Is there a bond in the 4fσ state of an electron and the charges 1.5 and 1?

An electron in ℝ³ has H = −½Δ − 1.5/r_A − 1/r_B in atomic units, with A and B fixed R apart. In ξ = (r_A+r_B)/R and η = (r_B−r_A)/R, the level that becomes 4f in the united atom, 4fσ, has axial angular momentum m = 0, no node in ξ and 3 nodes in η. With its energy E(R), does W = E + 1.5/R have a well, or dip under its limit at infinite R?

Bounds are rounded outwards (lower ones down, upper ones up), with the well's depth rounded down and distances after "good to" up. The percentage comes from the printed numbers.

1sσ, 2pσ, 3dσ and 4fσ never cross, so at large R they end at −9/8 (n = 1 on A), −1/2 (n = 1 on B), −9/32 (n = 2 on A) and −1/8 (n = 2 on B) (in a tie B's state is lower, as it feels the larger neighbour), 4fσ with parabolic numbers n₁ = 0, n₂ = 1. There W ≈ −1/8 − 9/(2R²) − 9/R³ (uncertified), which attracts at long range through the n = 2 state's dipole in the field of charge 1.5.

With E = −2p²/R², 2r_Ar_B(H−E) is the sum of X = −∂(ξ²−1)∂ + p²(ξ²−1) − 2.5Rξ on ξ > 1 and Y = −∂(1−η²)∂ + p²(1−η²) − 0.5Rη on |η| < 1. X's lowest eigenvalue α and Y's fourth β grow with p and cancel at the level, so 4fσ lies above a trial energy exactly when α + β > 0 there. On Laguerre and Legendre series, X and Y are diagonal plus a sum of squares. Dropping the squares beyond a cut gives exact floors under α and β, and zeroing the coefficients beyond it gives ceilings.
An uncertified scan of the curve suggests three distances, and their energies the trial value W = −0.1555, where p² = 0.75R + 0.07775R²:
R = 12, p² ≈ 20.196: α ≥ −23.71 and β ≥ 23.73, so α + β ≥ 0.02.
R = 14, p² ≈ 25.739: α ≤ −27.64 and β ≤ 27.60, so α + β ≤ −0.04.
R = 16, p² ≈ 31.904: α ≥ −31.6 and β ≥ 31.9, so α + β ≥ 0.3.
So W is under −0.1555 at 14 but above it at 12 and 16, and has a minimum between. Shorter cuts at N Laguerre and L Legendre terms show how many that takes:
N | L | W(12) ≥ | W(14) ≤ | W(16) ≥ | well? | time
2 | 5 | −0.19861 | −0.14044 | −0.31476 | undecided | 5 ms
2 | 7 | −0.16254 | −0.15499 | −0.16156 | undecided | 6 ms
2 | 9 | −0.15574 | −0.15599 | −0.15279 | yes | 5 ms
3 | 11 | −0.15508 | −0.15605 | −0.15201 | yes | 5 ms

Closer triples narrow it. W(13.2) is at least 2.4×10⁻⁵ under W(13) and 4.7×10⁻⁵ under W(13.4). W(13.16) is at least 5.8×10⁻⁷ under W(13.14) and 1.5×10⁻⁷ under W(13.18). W(13.166) is at least 2.6×10⁻⁹ under W(13.164) and 4.7×10⁻⁹ under W(13.168). So a minimum lies within 0.002 of 13.166, where W ≤ −0.15661.

Here are more enclosures along 4fσ. The kinetic energy T, and W's slope, which the virial theorem gives as −(W+T)/R from unrounded values, are uncertified.
R | E | W + 1/8 | T | slope
7.9 | [−0.2826, −0.2825] | [0.0322, 0.0324] | 0.365 | −0.035
11 | [−0.2867, −0.2866] | [−0.0254, −0.0252] | 0.227 | −0.0070
13.2 | [−0.2703, −0.2702] | [−0.0317, −0.0315] | 0.156 | 6×10⁻⁵
16 | [−0.2458, −0.2457] | [−0.0271, −0.0269] | 0.112 | 0.0025
21 | [−0.2113, −0.2112] | [−0.0149, −0.0147] | 0.0990 | 0.0019
33 | [−0.1752, −0.1751] | [−0.0048, −0.0046] | 0.119 | 0.00032
50 | [−0.1570, −0.1569] | [−0.0020, −0.0019] | 0.123 | 8.0×10⁻⁵

To cover the gaps between these points, note that the product RE falls as R grows, with slope −T. So a floor under E at R keeps W ≥ −0.18 inwards as far as (RE + 1.5)/(−0.18):
E(50) ≥ −0.157 gives RW ≥ −6.35, good to 36.
E(36) ≥ −0.171 gives RW ≥ −4.656, good to 26.
E(26) ≥ −0.191 gives RW ≥ −3.466, good to 19.3.
E(19.3) ≥ −0.222 gives RW ≥ −2.7846, good to 15.5.
E(15.5) ≥ −0.25 gives RW ≥ −2.375, good to 13.2.
E(13.2) ≥ −0.271 gives RW ≥ −2.0772, good to 11.6.
E(11.6) ≥ −0.283 gives RW ≥ −1.7828, good to 10.
E(10) ≥ −0.291 gives RW ≥ −1.41, good to 7.9.
E(7.9) ≥ −0.283 gives RW ≥ −0.7357, good to 4.1.
E(4.1) ≥ −0.216 gives RW ≥ 0.6144, good to 0.
That is 10 steps. W ≥ −0.162 takes 20 steps (90 ms). W ≥ −0.1575 takes 47 steps (0.4 s).

So the least W for R ≤ 50 is in [−0.1575, −0.15661], a gap of 2.8% of the depth 0.0316 that comes next. 4fσ is bound by at least 0.0316 hartree (0.85 eV) against −1/8. Multiplying both charges by t, at R/t, multiplies E by t² and the repulsion by t³, so it stays bound for t < 1 + 0.0316×13.166/1.5, which is at least 1.27.